Magnetization steps of spins 1/2 and 1 on a hexagonal prism with all its sides capped

Sites 1…12 have spin s = 1; sites 13…18 have spin s = 1/2. H = Σ J Sᵢ·Sⱼ over 42 bonds:
J = 1 on the path 1–2–…–6, the path 7–8–…–12, 1–6, 1–7, 1–13, 1–18, 2–8, 2–13, 2–14, 3–9, 3–14, 3–15, 4–10, 4–15, 4–16, 5–11, 5–16, 5–17, 6–12, 6–17, 6–18, 7–12, 7–13, 7–18, 8–13, 8–14, 9–14, 9–15, 10–15, 10–16, 11–16, 11–17, 12–17, 12–18
Bound the lowest energy E(S) of each total spin. With M the total Sᶻ, which M are provably the ground state's in H − hM?

Bounds on E(S) are rounded outwards (lower ones down, upper ones up). Gaps, steps and percentages come from the printed numbers.

The polarized state has E(15) = 18×1 + 24×0.5 = 30. A magnon Σ uᵢS⁻ᵢ lowers this by ε if εuᵢ = Σⱼ J sⱼ(uᵢ − uⱼ). Here Σⱼ J sⱼ is 4 on every site, which leads to ε(ε − 1)²(ε − 3)³(ε − 4)³(ε − 5)⁶(ε − 6)²(ε − 7) = 0. The largest ε is 7. With each spin split into 2s spins 1/2, magnons are bosons whose hard cores and SᶻSᶻ repulsion (J > 0) only raise the energy, so E(15 − k) ≥ 30 − 7k, and ε is the saturation field. A mode with this ε has u = 1 on {1,3,5,8,10,12} and −1 on {2,4,6,7,9,11}, and 0 elsewhere.

For S = 4, split H − 3M into solvable pieces and their symmetry images, whose minima add up to a lower bound. S(A) sums the spins on the sites A, and a ⊗ b → c gives the sizes of two spins and of their sum. M′ is a piece's own M:
  (1/6) S₁·S(2,6,7) is least at 1 ⊗ 3 → 2: (1/6)×(−4) = −2/3 [12 images]
  (1/3) S(1,2,13)² − M′ is least at spin 1/2: (1/3)×(3/4) − 1×(1/2) = −1/4 [12 images]
  (1/6) S(1,7,13)² − (1/2)M′ is least at spin 1/2: (1/6)×(3/4) − (1/2)×(1/2) = −1/8 [12 images]
Bonds in several pieces get their full J: 2/3 + 2×1/6 = 1 on 1–2; 2×1/3 + 2×1/6 = 1 on 1–7; 2/3 + 1/3 = 1 on 1–13 (and bonds equivalent by symmetry). The pieces' fields total 2×1 + 2×1/2 = 3 on every site. Subtract the squares' s(s+1) terms, 57/2. The sum is −12×2/3 − 12×1/4 − 12×1/8 − 57/2 = −41, so at M = S, E(S) ≥ −41 + 3S.

A moment bound minimizes ⟨H⟩ requiring only ⟨O†O⟩ ≥ 0 for spin polynomials O of a given degree, and that S² acts as S(S+1) in the moments used. From degree 2 it also uses two facts about a sector's lowest state: ⟨[H, Sᵢ·Sⱼ×Sₖ]⟩ = 0, and ⟨[O, [H, O]]⟩ ≥ 0 for O = Σ c Sᵢ·Sⱼ. At S = 4 the sizes are 13 (<0.1 s) and 542 (2 s) moments. Certified bounds on E(S), with the pieces retuned for each S:
S | multiplets | magnons ≥ | pieces ≥ | degree 1 ≥ | degree 2 ≥ | trial ≤
14 | 17 | 23.000 | 23.000 | 1.700 | 22.754 | 23.000
13 | 147 | 16.000 | 16.000 | −4.434 | 16.010 | 16.370
12 | 855 | 9.000 | 9.000 | −10.067 | 9.762 | 10.194
11 | 3738 | 2.000 | 2.500 | −15.200 | 4.015 | 4.487
10 | 13,026 | −5.000 | −4.000 | −19.833 | −1.228 | −0.738
9 | 37,480 | −12.000 | −10.500 | −23.966 | −5.965 | −5.474
8 | 91,076 | −19.000 | −14.500 | −27.599 | −10.194 | −9.713
7 | 189,645 | −26.000 | −18.500 | −30.731 | −13.915 | −13.447
6 | 341,329 | −33.000 | −22.500 | −33.363 | −17.129 | −16.671
5 | 532,829 | −40.000 | −26.000 | −35.494 | −19.836 | −19.384
4 | 719,577 | −47.000 | −29.000 | −37.123 | −22.036 | −21.598
3 | 830,935 | −54.000 | −32.000 | −38.251 | −23.708 | −23.360
2 | 795,755 | −61.000 | −32.000 | −38.872 | −24.719 | −24.092
1 | 579,675 | −68.000 | −32.000 | −38.975 | −25.157 | −24.539
0 | 212,815 | −75.000 | −32.000 | −38.701 | −25.203 | −24.590

Relative to the spectrum's width, about 30 + 24.59 = 54.59, the worst gaps to the trial energies are 92% for magnons (at S = 0), 16% for pieces (at S = 3), 39% for degree 1 (at S = 14) and 1.1% for degree 2 (at S = 2).

M = S is lowest wherever its trial energy − hS is below the lower bound − hS′ of every other spin S′. That proves these steps below saturation:
  M = 13 between h = 16.37 − 9.762 = 6.608 and 23 − 16.37 = 6.63
  M = 14 between h = 23 − 16.01 = 6.99 and 30 − 23 = 7
The widest of these, at 13/15 of the full M, spans 0.31% of the saturation field. The table leaves M = 0, 1, 2, 3, 4, 5, 6, 7, 8, 9, 10, 11 and 12 undecided.